Chiral Rabi model with a Kerr term and a cross-Kerr term: seventh level of a sector

A doublet (σz = ±1, σ₊ = σ₋† = |↑⟩⟨↓|) couples to untruncated oscillators a and b. In units of a's quantum,
H = a†a + b†b + 2.5σz + 0.2a†²a² + 0.05a†a b†b + 0.6(aσ₊ + a†σ₋) + 0.6(b†σ₊ + bσ₋).
Enclose the seventh-lowest eigenvalue E among the states that H connects to |0,0,↓⟩ (no quanta in a, none in b).

Bounds are rounded outwards (lower ones down, upper ones up). Gaps come from the printed numbers.

aσ₊ annihilates |0,0,↓⟩, and b†σ₊ and a†σ₋ alternately generate |0,0,↓⟩, |0,1,↑⟩, |1,1,↓⟩, |1,2,↑⟩, |2,2,↓⟩, …. In this chain d(n) = ⟨n|H|n⟩ and β(n) = ⟨n−1|H|n⟩², counting sites from 0.
|j,j,↓⟩: d(2j) = j + j − 2.5 + 0.2j(j−1) + 0.05j² = 0.25j² + 1.8j − 2.5, β(2j) = 0.36j.
|j,j+1,↑⟩: d(2j+1) = j + (j+1) + 2.5 + 0.2j(j−1) + 0.05j(j+1) = 0.25j² + 1.85j + 3.5, β(2j+1) = 0.36(j+1).
Thus d = −2.5, 3.5, −0.45, 5.6, 2.1, 8.2, 5.15, 11.3, … and β = 0, 0.36, 0.36, 0.72, 0.72, 1.08, 1.08, 1.44, ….

For any weight q > 0, a link can lower the energy by at most qψ(n)² + (β/q)ψ(n−1)², by a completed square. So H ≥ diag R, with R(n) = d(n) − q(n) − β(n+1)/q(n+1) and q(0) = 0. For the tail, q(2j) = 0.8j and q(2j+1) = 0.8(j+1) give
R(2j) = 0.25j² + 1.8j − 2.5 − 0.8j − 0.45 = 0.25j² + j − 2.95,
R(2j+1) = 0.25j² + 1.85j + 3.5 − 0.8(j+1) − 0.45 = 0.25j² + 1.05j + 2.25.
Beyond site 11, R(n) ≥ R(12) = 12.05 ≥ x = 8.014, so there the pivots of H − x, eliminated inwards by p(n) = d(n) − x − β(n+1)/p(n+1), are at least q(n). From q(12) = 4.8, rounding down:
p(11): 10.986 − 2.16/4.8 → 10.536
p(10): 4.736 − 2.16/10.536 → 4.53
p(9): 6.886 − 1.8/4.53 → 6.488
p(8): 0.686 − 1.8/6.488 → 0.408
p(7): 3.286 − 1.44/0.408 → −0.244
p(6): −2.864 + 1.44/0.244 → 3.037
p(5): 0.186 − 1.08/3.037 → −0.17
p(4): −5.914 + 1.08/0.17 → 0.438
p(3): −2.414 − 0.72/0.438 → −4.058
p(2): −8.464 + 0.72/4.058 → −8.287
p(1): −4.514 + 0.36/8.287 → −4.471
p(0): −10.514 + 0.36/4.471 → −10.434
With six negative pivots, Sylvester's law of inertia allows at most six levels below x, so E ≥ 8.014.

Cutting the chain after site 11 can only raise each level (Ritz). At x = 8.016, rounding up:
p(11): 10.984 → 10.984
p(10): 4.734 − 2.16/10.984 → 4.538
p(9): 6.884 − 1.8/4.538 → 6.488
p(8): 0.684 − 1.8/6.488 → 0.407
p(7): 3.284 − 1.44/0.407 → −0.254
p(6): −2.866 + 1.44/0.254 → 2.804
p(5): 0.184 − 1.08/2.804 → −0.201
p(4): −5.916 + 1.08/0.201 → −0.542
p(3): −2.416 + 0.72/0.542 → −1.087
p(2): −8.466 + 0.72/1.087 → −7.803
p(1): −4.516 + 0.36/7.803 → −4.469
p(0): −10.516 + 0.36/4.469 → −10.435
Seven are negative, so E < 8.016.

Likewise, with more digits and enough sites to converge, for levels 1 to 8:
level | uncoupled | lower | upper
1 | −2.5 | −2.5612 | −2.5611
2 | −0.45 | −0.6533 | −0.6532
3 | 2.1 | 1.7499 | 1.7500
4 | 3.5 | 3.6405 | 3.6406
5 | 5.15 | 4.6435 | 4.6436
6 | 5.6 | 5.8913 | 5.8914
7 | 8.2 | 8.0153 | 8.0154
8 | 8.7 | 8.6630 | 8.6631
Levels 7 and 8 stay at least 0.647 apart.

Levels 6 to 8 have the mean spacing D ≈ 1.39. Each row is a separate certificate, whose pivots keep more digits than the worked ones.
last site kept | lower (pivots) | upper (chain cut there) | gap/D | time
6 | 5.05 (tail) | 8.68 | 2.6 | 4 ms
7 | 5.05 (tail) | 8.64 | 2.6 | 4 ms
8 | 7.86 | 8.25 | 0.28 | 4 ms
10 | 8.0145 | 8.0160 | 0.0011 | 6 ms
11 | 8.015308 | 8.015335 | 1.9e-5 | 5 ms
13 | 8.0153208389 | 8.0153208463 | 5.3e-9 | 4 ms
(tail): set by the least R further out.

The uncertified eigenvector's largest weights are 82.9% on |4,4,↓⟩, 9.5% on |3,4,↑⟩ and 3.5% on |4,5,↑⟩, with ⟨a†a⟩ ≈ 3.84, ⟨b†b⟩ ≈ 4.00 and ⟨σz⟩ ≈ −0.674.